A two-dimensional donor in a disc with a magnetic field: local-energy bounds

In effective atomic units, H = ½(−i∇ + A)² − 1/r acts in the 2D continuum region r < 0.25, with ψ = 0 at r = 0.25. The vector potential A_φ = 32r describes a uniform field B = 64. States go as e^(imφ). Bound E, the lowest level with m = 0, from both sides. Levels are counted within that sector.

Bounds, including intermediate ones, are rounded outwards (lower ones down, upper ones up). Gaps and shortfalls come from the printed numbers.

Here ½(m/r + A_φ)² = 512r². The term 512r² is at least 0. Removing the wall at r = 0.25 lowers every level, to the Coulomb level n = 1/2, so E ≥ −1²/(2·0.5²) = −2.000. A share 0.21 of the kinetic energy holds −1/r above its level n = 1/2, −2/0.21. The other 0.79 sees the empty cavity, whose lowest level exceeds 46.26, so E ≥ 0.79·46.26 − 2/0.21 ≥ 27.02.

Put r = 0.25x and write the radial function as f(x). On 0 < x < 1,
  Hf = [−8x f″ − 8f′ − (4 − 32x³)f]/x.
The boundary condition is f(1) = 0. If f > 0 inside, E lies between the extremes of the local energy e = Hf/f (Barta). For e to stay finite, f needs f′(0) = −½f(0) (the cusp) and f″(1) = −f′(1).

Degree 3 allows:
  f = (1 − x)(2 + x − x²) = 2 − x − 2x² + x³,
  f′ = −1 − 4x + 3x²,
  f″ = −4 + 6x,
  x·Hf = 68x − 64x² + 60x³ − 32x⁴ − 64x⁵ + 32x⁶,
  e = (68 + 4x + 64x² + 32x³ − 32x⁴)/(2 + x − x²).
Expand both polynomials in x^j(1 − x)^(4 − j):
j | numerator | denominator | ratio
0 | 68 | 2 | 34.0
1 | 276 | 9 | 30.7
2 | 484 | 14 | 34.6
3 | 444 | 9 | 49.3
4 | 136 | 2 | 68.0
The denominators are positive, so f has no other zero and e is a weighted mean of the ratios. Rows 1 and 4, rounded outwards, prove 30.6 ≤ E ≤ 68.0.

Degree 8 does better:
  f = (1 − x)(72 + 36x − 45x² − 21x³ + 18x⁴ + 14x⁵ − 13x⁶ + 3x⁷) = 72 − 36x − 81x² + 24x³ + 39x⁴ − 4x⁵ − 27x⁶ + 16x⁷ − 3x⁸,
  f′ = −36 − 162x + 72x² + 156x³ − 20x⁴ − 162x⁵ + 112x⁶ − 24x⁷,
  f″ = −162 + 144x + 468x² − 80x³ − 810x⁴ + 672x⁵ − 168x⁶,
  x·Hf = 2736x − 1404x² − 2784x³ − 508x⁴ + 5200x⁵ − 5396x⁶ + 2720x⁷ − 116x⁸ − 864x⁹ + 512x¹⁰ − 96x¹¹,
  e = (2736 + 1332x − 1452x² − 1960x³ + 3240x⁴ − 2156x⁵ + 564x⁶ + 448x⁷ − 416x⁸ + 96x⁹)/(72 + 36x − 45x² − 21x³ + 18x⁴ + 14x⁵ − 13x⁶ + 3x⁷).
Expand both polynomials in x^j(1 − x)^(9 − j):
j | numerator | denominator | ratio
0 | 2736 | 72 | 38.000
1 | 25956 | 684 | 37.947
2 | 107700 | 2835 | 37.989
3 | 254996 | 6720 | 37.946
4 | 380316 | 10035 | 37.899
5 | 371800 | 9806 | 37.916
6 | 238736 | 6292 | 37.943
7 | 97504 | 2568 | 37.969
8 | 23104 | 608 | 38.000
9 | 2432 | 64 | 38.000
Rows 4 and 0, rounded outwards, prove 37.898 ≤ E ≤ 38.000. Subdivision sharpens that to 37.931 ≤ E ≤ 38.001, with e least near x = 0.50.

The next level in the sector is Δ ≈ 198 higher. Polynomials fitted to flatten e about a numerical solution's energy, checked exactly, give:
degree | lower | upper | gap/Δ | seconds
5 | 36.9 | 39.2 | 0.012 | 0.007
7 | 37.909 | 37.991 | 4.1e-4 | 0.01
9 | 37.9483 | 37.9498 | 7.6e-6 | 0.03
11 | 37.949014 | 37.949041 | 1.4e-7 | 0.02

At E ≈ 37.95 the eigenfunction's series begins 1 − 0.5x − 1.12x² + 0.326x³ + 0.573x⁴ − 0.153x⁵, and f/72 begins 1 − 0.5x − 1.13x² + 0.333x³ + 0.542x⁴ − 0.0556x⁵. The printed f of degree 8 has ⟨r⟩ ≈ 0.09864, against 0.09864 for the eigenfunction (both uncertified). Its bounds are 3.5e-4 Δ apart, while its mean energy is only 2.6e-9 Δ above E (from unrounded values). The comparison bounds fall short of the best upper bound by 0.20 Δ (free atom) and 0.055 Δ (shared kinetic energy).

Local-energy bounds on the same level with ∂ψ/∂r = −σψ at r = 0.25:
σ | lower | upper
0 | 5.95 | 5.96
4 | 14.95 | 14.96
40 | 32.14 | 32.15
∞ (ψ = 0) | 37.94 | 37.95